Building a superpotential for a sum of two powers, one function at a time

In the continuum in three dimensions, H = −∇² + V(r) (ħ = 1, mass ½), with V(r) = r² + √r. Bound the lowest level E with ℓ = 0 and with ℓ = 1 by factorizing H. Errors are relative to the kinetic energy.

Bounds are rounded outwards (lower ones down, upper ones up). Errors come from the printed numbers, unless stated otherwise; those marked "under" are worst cases, rounded up.

For ℓ = 0 and any φ(r), let A = d/dr − 1/r + φ. On reduced radial functions H = A†A + L, where L = V + φ′ + 2φ/r − φ², so E ≥ inf L (Barta), as A†A ≥ 0. If the solution of Au = 0 has a finite norm and energy, it gives the upper bound ⟨L⟩. Maximizing inf L is a convex problem. Of 34 candidate terms, each step adds the one that does best and can be rounded and proved in interval arithmetic, with near ties going to the shorter formula. A few of the others, picked by rank, are compared with it, using unrounded and uncertified optima. The tables give each step's bounds, L at a few radii, and the time to round and prove the lower bound. Errors are measured from the middle of the node count's interval.

1. Alone, r e^(−0.2r) leaves an error of 11%. Using r/√(4 + r²) instead would make it 1.3 times as large, and using r e^(−0.04r²) instead would make it 1.7 times as large. With φ = 1.3r e^(−0.2r), L = √r + r² + 3.9e^(−0.2r) − 0.26r e^(−0.2r) − 1.69r²e^(−0.4r) ≥ 3.84, tightest at r ≈ 1.1.
2. Adding r/(4 + r²) removes 89% of the error. That gain would be 99% as large with r e^(−0.25r²), under 1% with r^(1/4) and under 1% with a constant. With φ = 2.17r e^(−0.2r) − 3.34r/(4 + r²), L = √r + r² + 6.51e^(−0.2r) − 0.434r e^(−0.2r) − 4.7089r²e^(−0.4r) − 10.02/(4 + r²) + 14.4956r²e^(−0.2r)/(4 + r²) − 4.4756r²/(4 + r²)² ≥ 4.005, tightest at r ≈ 0 and 1.6.
3. Adding a constant removes 15% of the error. That gain would be about as large with √r, about as large with 1/r and 86% with r. With φ = 2.2r e^(−0.2r) − 3.47r/(4 + r²) + 0.00008, L = 0.00016/r − 0.0000000064 + √r + r² + 6.6e^(−0.2r) − 0.440352r e^(−0.2r) − 4.84r²e^(−0.4r) − 10.41/(4 + r²) + 0.0005552r/(4 + r²) + 15.268r²e^(−0.2r)/(4 + r²) − 5.1009r²/(4 + r²)² ≥ 4.008, tightest at r ≈ 0.79 and 1.6.
4. Adding √(2 + r) removes 81% of the error. That gain would be 75% as large with r. With φ = −0.75r e^(−0.2r) + 0.15r/(4 + r²) − 7.36 + 5.227√(2 + r), φ′ = 0.15(r − 5)e^(−0.2r) − 0.15(2 + r)(r − 2)/(4 + r²)² + 2.6135/√(2 + r) and L ≥ 4.0221, tightest at r ≈ 0.55 and 1.5.
5. Adding 1/(0.5 + r) removes 98% of the error. That gain would be 97% as large with √(0.2 + r). With φ = −0.684r e^(−0.2r) − 0.046r/(4 + r²) − 7.133 + 5.10198√(2 + r) − 0.0397786/(0.5 + r), φ′ = 0.1368(r − 5)e^(−0.2r) + 0.046(2 + r)(r − 2)/(4 + r²)² + 2.55099/√(2 + r) + 0.1591144/(1 + 2r)² and L ≥ 4.025266, tightest at r ≈ 0.36 and 0.97.

A validated node count gives 4.02534629 < E < 4.02534631, with a kinetic energy near 1.63.
step | lower | error | upper | error | L(0.2) | L(0.6) | L(1) | L(1.6) | L(2) | time
1 | 3.84 | 11% | u ∉ L² | – | 4.12 | 3.98 | 3.85 | 4.07 | 4.64 | 10 ms
2 | 4.005 | 1.2% | u ∉ L² | – | 4.131 | 4.023 | 4.009 | 4.006 | 4.059 | 30 ms
3 | 4.008 | 1.1% | 2694 | 165000% | 4.122 | 4.018 | 4.013 | 4.009 | 4.046 | 40 ms
4 | 4.0221 | 0.20% | 4.0253538 | 0.00046% | 4.0902 | 4.0223 | 4.0237 | 4.0226 | 4.0254 | 80 ms
5 | 4.025266 | 0.0049% | 4.025346314 | under 2×10⁻⁶% | 4.025916 | 4.025309 | 4.025267 | 4.025326 | 4.025306 | 0.2 s

Refitting without one term multiplies the final unrounded error by 43 (r e^(−0.2r)), 3.9 (r/(4 + r²)), 190 (a constant), 180 (√(2 + r)) and 41 (1/(0.5 + r)). At step 5 the dual optimum (uncertified), the lowest-energy distribution that these terms can't rule out, puts probabilities 0.1325, 0.6863 and 0.1812 at r ≈ 0.326, 1.00 and 1.93. Its ⟨r⟩ ≈ 1.08 and ⟨V⟩ ≈ 2.39 compare with the true 1.08 and 2.39.

For ℓ = 1, L = V + φ′ + 4φ/r − φ².

1. Alone, r/(25 + r²) leaves an error of 7.9%. Using r e^(−0.04r²) instead would make it about the same, and using r e^(−0.2r) instead would make it 1.3 times as large. With φ = 30r/(25 + r²), L = √r + r² + 150/(25 + r²) − 960r²/(25 + r²)² ≥ 5.99, tightest at r ≈ 0 and 1.8. Here u = r² (25 + r²)⁻¹⁵.
2. Adding 1/r removes 33% of the error. That gain would be about as large with r e^(−4r²). With φ = 28r/(25 + r²) + 0.0008/r, L = 0.00239936/r² + √r + r² + 139.9552/(25 + r²) − 840r²/(25 + r²)² ≥ 6.06, tightest at r ≈ 0.17 and 1.5. Here u = r^(1.9992) (25 + r²)⁻¹⁴.
3. Adding r removes 94% of the error. That gain would be 98% as large with r/√(25 + r²). With φ = 4r/(25 + r²) + 0.03/r + 0.9072r, L = 0.0891/r² + 4.481568 + √r + 0.17698816r² + 19.76/(25 + r²) − 7.2576r²/(25 + r²) − 24r²/(25 + r²)² ≥ 6.1921, tightest at r ≈ 0.91 and 2.0.

A validated node count gives 6.2004664 < E < 6.2004665, with a kinetic energy near 2.65.
step | lower | error | upper | error | L(0.4) | L(0.96) | L(1.4) | L(2) | L(3) | time
1 | 5.99 | 7.9% | 6.2080 | 0.28% | 6.51 | 6.37 | 6.12 | 6.02 | 7.67 | 10 ms
2 | 6.06 | 5.3% | 6.225 | 0.93% | 6.16 | 6.15 | 6.07 | 6.25 | 8.31 | 40 ms
3 | 6.1921 | 0.32% | 6.200534 | 0.0025% | 6.432 | 6.1925 | 6.1977 | 6.1922 | 6.2896 | 60 ms

At step 3 the dual optimum (uncertified), the lowest-energy distribution that these terms can't rule out, puts probabilities 0.47 and 0.53 at r ≈ 0.907 and 1.93. Its ⟨r⟩ ≈ 1.45 and ⟨V⟩ ≈ 3.54 compare with the true 1.46 and 3.55.

These factorizations alone put the excitation energy between 2.1667 and 2.1753.